The equation of state of the t–J model on the trimerized chain

Spin-½ electrons move on an infinite one-dimensional lattice with sites A, B and C in each cell, and the operators c are projected so that no site is doubly occupied. Each cell's bonds, with the far end's cell offset in brackets, are of two types:
  α (in trimers): A–B, B–C, with t = 1, J = 2
  β (between trimers): C–A(1), with t = 0.7, J = 0.98
Each site has two bonds.

  H = Σ_bonds [−t T_ij + J(S_i·S_j − (1/4) n_i n_j)],

with T_ij = Σ_σ (c†_iσ c_jσ + h.c.), n_i = n_i↑ + n_i↓ and S_i the spin at i. Let e(n) be the ground-state energy per site at n electrons per site. What do bounds on it prove about the chemical potential, the charge gap at n = 2/3 and phase separation?

Bounds are rounded outwards (lower ones down, upper ones up), the lines' intercepts down and trial values Φ up. Percentages come from the printed numbers.

Lower bounds come from Anderson's argument. In a symmetry-averaged state equivalent terms have equal means, so one cell of H − μ Σ n_i has the same mean as any cluster operator h with the same total coefficient for each type of term. That mean is at least the lowest level of h over all particle numbers. The equivalent sites are A ~ C. The coefficients are optimized on the sites A0 B0 C0 A1 B1, and then on B0 C0 A1 B1 C1 A2 B2 C2 A3 B3, there with T_ij and S_i·S_j allowed on further pairs, in 6 s a point. Sites are named by position, so B1 is site B of cell 1. Upper bounds are from matrix-product states of bond dimension up to 56. The gap between the two is given relative to the energy that the upper bound gains over uncorrelated sites, filled at random.

At n = 2/3, with sites numbered from 1 as listed, the coefficients on five sites, at μ = −1.05, round to
  h = −0.52 T_12 − 0.97 T_23 − 0.51 T_45 − 0.7 T_34 + 1.14 S_1·S_2 + 1.99 S_2·S_3 + 0.87 S_4·S_5 + 0.98 S_3·S_4 − 0.34 n_1 n_2 − 0.38 n_2 n_3 − 0.28 n_4 n_5 − 0.245 n_3 n_4 + 0.51 n_1 + 0.95 n_3 + 0.64 n_4 + 0.78 n_2 + 0.27 n_5.
With 0, 1, 2, … electrons the lowest levels are about 0.00, −0.53, −0.953, −0.987, −0.988, −0.50. The proved minimum gives e ≥ [−0.9882 − 1.05 × 2]/3 = −1.0294. A separate certificate, not shown, has less rounded coefficients, and its own minimum over all particle numbers gives −1.0292.

The table's other lower bounds, including all those on 10 sites, come from separate certificates that are not shown. Unless stated otherwise, what follows uses the better lower bound in each row. Each certificate holds at every density, as a line of slope μ below e(n).
n | lower bound, 5 sites | lower bound, 10 sites | upper bound | uncorrelated sites | gap | the better bound's line
1/9 | −0.2008 | −0.2006 | −0.1991 | −0.0051 | 0.77% | −0.0024 − 1.784n
1/6 | −0.3012 | −0.2996 | −0.2962 | −0.0115 | 1.2% | −0.0025 − 1.783n
1/3 | −0.5950 | −0.5764 | −0.5696 | −0.0461 | 1.3% | −0.0504 − 1.578n
1/2 | −0.8367 | −0.8144 | −0.8049 | −0.1038 | 1.4% | −0.1694 − 1.29n
2/3 | −1.0292 | −1.0054 | −0.9993 | −0.1844 | 0.75% | −0.3741 − 0.947n
7/9 | −1.1218 | −1.0836 | −1.0740 | −0.2510 | 1.2% | −0.5921 − 0.632n
5/6 | −1.1523 | −1.1142 | −1.1037 | −0.2882 | 1.3% | −0.6942 − 0.504n
Exactly, e(0) = 0.

Since e is convex, its slopes on either side of n lie between those of any chords to a lower and a higher density. The best chords give:
  n = 1/9: μ ≥ (−0.2006 − 0)/(1/9) ≥ −1.81 and μ ≤ (−0.2962 + 0.2006)/(1/18) ≤ −1.72
  n = 1/6: μ ≥ (−0.2996 − 0)/(1/6) ≥ −1.80 and μ ≤ (−0.5696 + 0.2996)/(1/6) ≤ −1.62
  n = 1/3: μ ≥ (−0.5764 + 0.2962)/(1/6) ≥ −1.69 and μ ≤ (−0.8049 + 0.5764)/(1/6) ≤ −1.37
  n = 1/2: μ ≥ (−0.8144 + 0.5696)/(1/6) ≥ −1.47 and μ ≤ (−0.9993 + 0.8144)/(1/6) ≤ −1.10
  n = 2/3: μ ≥ (−1.0054 + 0.8049)/(1/6) ≥ −1.21 and μ ≤ (−1.0740 + 1.0054)/(1/9) ≤ −0.61
  n = 7/9: μ ≥ (−1.0836 + 0.9993)/(1/9) ≥ −0.76 and μ ≤ (−1.1037 + 1.0836)/(1/18) ≤ −0.36
  n = 5/6: μ ≥ (−1.1142 + 0.9993)/(1/6) ≥ −0.69
The charge gap at n = 2/3, the jump of the slope, is at most −0.61 + 1.21 = 0.6. Chords cannot show that it is positive.

If two densities coexist, e is linear between them. That rules out these pairs, and any that enclose them:
  1/9 and 1/3: mixed with weights 3/4 and 1/4, they have energy at least −0.2946, but e(1/6) ≤ −0.2962;
  1/6 and 1/2: mixed with weights 1/2 and 1/2, they have energy at least −0.5570, but e(1/3) ≤ −0.5696;
  1/3 and 2/3: mixed with weights 1/2 and 1/2, they have energy at least −0.7909, but e(1/2) ≤ −0.8049;
  1/2 and 7/9: mixed with weights 2/5 and 3/5, they have energy at least −0.9760, but e(2/3) ≤ −0.9993.

At a given μ the density minimizes e − μn. A line a + sn and a trial value Φ of e − μn then require a + (s − μ)n ≤ Φ.
  At μ = −1.5 the state with n = 1/3 reaches −0.0696, so n ≥ (−0.0696 + 0.0504)/(−1.578 + 1.5) ≥ 0.24 and n ≤ (−0.0696 + 0.1694)/(−1.29 + 1.5) ≤ 0.48.
  At μ = −1.3 the state with n = 1/2 reaches −0.1549, so n ≥ (−0.1549 + 0.0504)/(−1.578 + 1.3) ≥ 0.37 and n ≤ (−0.1549 + 0.3741)/(−0.947 + 1.3) ≤ 0.63.
  At μ = −1 the state with n = 2/3 reaches −0.3326, so n ≥ (−0.3326 + 0.1694)/(−1.29 + 1) ≥ 0.56 and n ≤ (−0.3326 + 0.5921)/(−0.632 + 1) ≤ 0.71.
  At μ = −0.8 the state with n = 2/3 reaches −0.4659, so n ≥ (−0.4659 + 0.3741)/(−0.947 + 0.8) ≥ 0.62 and n ≤ (−0.4659 + 0.5921)/(−0.632 + 0.8) ≤ 0.76.